⁶¹Cu in the p3/2–f5/2–p1/2 shell model with a Gaussian force

⁶¹Cu is modelled as one proton and four neutrons outside an inert ⁵⁶Ni core, in the finite basis of the orbits 1p3/2, 0f5/2 and 1p1/2 at ε = 0, 0.8 and 1.1 MeV. They interact only through the force v exp(−r₁₂²/(0.6 b)²), for oscillator orbitals of length b, with v = −72, −48, 0 and 0 MeV in triplet-even, singlet-even, triplet-odd and singlet-odd states. Bound the ground-state energy E, the lowest of 822 levels.

Bounds are rounded outwards (lower ones down, upper ones up). Gaps come from the printed numbers, and each set of other percentages is rounded to sum to 100%, counting any unlisted rest.

Diagonal elements of the interaction V, in MeV:
p3/2–p3/2, J = 0…3: −1.04, −0.96, −0.28, −1.24
p3/2–f5/2, J = 1…4: −1.51, −0.65, −0.39, −0.68 (T = 0) and 0, −0.10, −0.02, −0.36 (T = 1)
p3/2–p1/2, J = 1, 2: −1.62, −1.24 (T = 0) and 0, −0.55 (T = 1)
f5/2–f5/2, J = 0…5: −1.05, −0.95, −0.29, −0.61, −0.13, −1.19
f5/2–p1/2, J = 2, 3: −0.38, −0.95 (T = 0) and −0.34, −0.01 (T = 1)
p1/2–p1/2, J = 0, 1: −0.52, −1.00
Between J = 0 pairs in p3/2, f5/2, p1/2, V ≈ [−1.04, −0.45, −0.74; −0.45, −1.05, −0.32; −0.74, −0.32, −0.52].

Average over all determinants of protons (p3/2)¹, neutrons (p3/2)⁴. Pair counts times means of the unrounded V, isospin 0 then 1, are 2.5·(−1.154) + 7.5·(−0.403) for p3/2–p3/2. With Σε = 0, this centroid gives E ≤ −5.90.

H is the sum over 10 pairs of V + (ε₁ + ε₂)/4, whose lowest eigenvalues, with their (J, T), are at least −2.299 (1, 0), −1.738 (1, 0), −1.703 (0, 1) and −1.260 (3, 0). So E ≥ 10·(−2.299) ≥ −22.99. By Sasaki's bound one pair state holds at most (5 − 1)/2 = 2 pairs, so filling the multiplets gives E ≥ 6·(−2.299) + 4·(−1.738) ≥ −20.75.

Minimizing ⟨H⟩ over two-body density matrices that obey necessary conditions gives a lower bound. Coupled to good angular momentum, the matrix has 63 entries, with ⟨T²⟩ ≥ 15/4. D, Q and G require ⟨O†O⟩ ≥ 0 for O = aa, a†a† and a†a, and T1 and T2 require ⟨O†O + OO†⟩ ≥ 0 for a†a†a† and a†a†a, in blocks labelled by the rank and isospin of O. Where a row's optimum clearly violates a block not yet imposed, one is named. The last row gives up isospin averaging, to fix exactly Z = 1 valence proton.
conditions | blocks, largest size | E ≥ | gap | violated eigenvalue | time
D | 10, 5 | −18.52 | 1201% | G(1, 0): −1.0 | 20 ms
DQ | 20, 5 | −18.52 | 1201% | G(1, 0): −1.0 | 30 ms
DG | 22, 8 | −8.83 | 202% | T2(3/2, 1/2): −0.13 | 40 ms
DQG | 32, 8 | −8.83 | 202% | T2(3/2, 1/2): −0.13 | 50 ms
+T1 | 45, 22 | −8.83 | 202% | T2(3/2, 1/2): −0.13 | 0.2 s
+T2 | 60, 66 | −8.33 | 151% | – | 0.9 s
+sharp Z | 64, 130 | −7.10 | 24% | – | 21 s
From above, Hartree–Fock (70 ms) gives −6.10 and diagonalization (822 states, 10 ms) gives −6.87. So −7.10 ≤ E ≤ −6.87 MeV, with the lower bound from the +sharp Z row, whose own certificate isn't printed. Gaps to that upper bound are shares of 0.97 MeV, the trial state's gain below the centroid.

In the trial state, the DQG certificate's squares make up its gap of 1.96 MeV (D 52%, G 48%). Of its 12 G blocks, these matter most. Listed, from unrounded values, are the lowest eigenvalue at the DQ optimum, the MeV lost if the block is dropped, its squares' value in the trial state, and the main transitions in its leading square.
block | eigenvalue | loss | value | transitions
(1, 0) | −1.05 | 2.9 | 0.82 | 50% f5/2→f5/2, 26% p1/2→p3/2, 11% p1/2→p1/2
(2, 0) | −0.50 | 0.20 | 0.09 | 51% f5/2→p3/2, 32% f5/2→p1/2, 12% p1/2→f5/2
(3, 0) | −0.62 | 0.11 | 0.02 | 73% f5/2→f5/2, 22% f5/2→p3/2

The orbits' occupations (uncertified), and the number of pairs in the fullest J = 0 isotriplet, with I the total spin:
optimum | p3/2 | f5/2 | p1/2 | pairs | ⟨I²⟩
DQ | 3.08 | 0.94 | 0.98 | 7.50 | −56.6
DQG | 3.68 | 0.57 | 0.75 | 1.31 | 0.03
+T1 | 3.68 | 0.57 | 0.75 | 1.31 | 0.03
+T2 | 3.65 | 0.60 | 0.75 | 1.65 | 0.3
Hartree–Fock | 4.64 | 0.003 | 0.35 | 1.10 | 5.6
diagonalization | 4.30 | 0.22 | 0.49 | 1.32 | 3.8
The +T2 optimum is still no state, as an odd number of nucleons has ⟨I²⟩ ≥ 3/4.

Neighbouring nuclei, with the same H, have these two lower bounds and upper bound:
nucleus | DQG | +T2, proton number fixed exactly | E ≤
⁵⁹Cu | −4.53 | −4.20 | −4.08
⁶⁰Cu | −6.93 | −5.68 | −5.04
⁶¹Cu | −8.83 | −7.10 | −6.87
⁶²Cu | −10.53 | −8.30 | −7.60
⁶³Cu | −12.15 | −9.44 | −9.19
Removing a neutron from ⁶¹Cu changes E by 1.19 to 2.06 MeV. E(⁶⁰Cu) + E(⁶²Cu) − 2E(⁶¹Cu) is between −0.24 and 1.56, which leaves its sign open.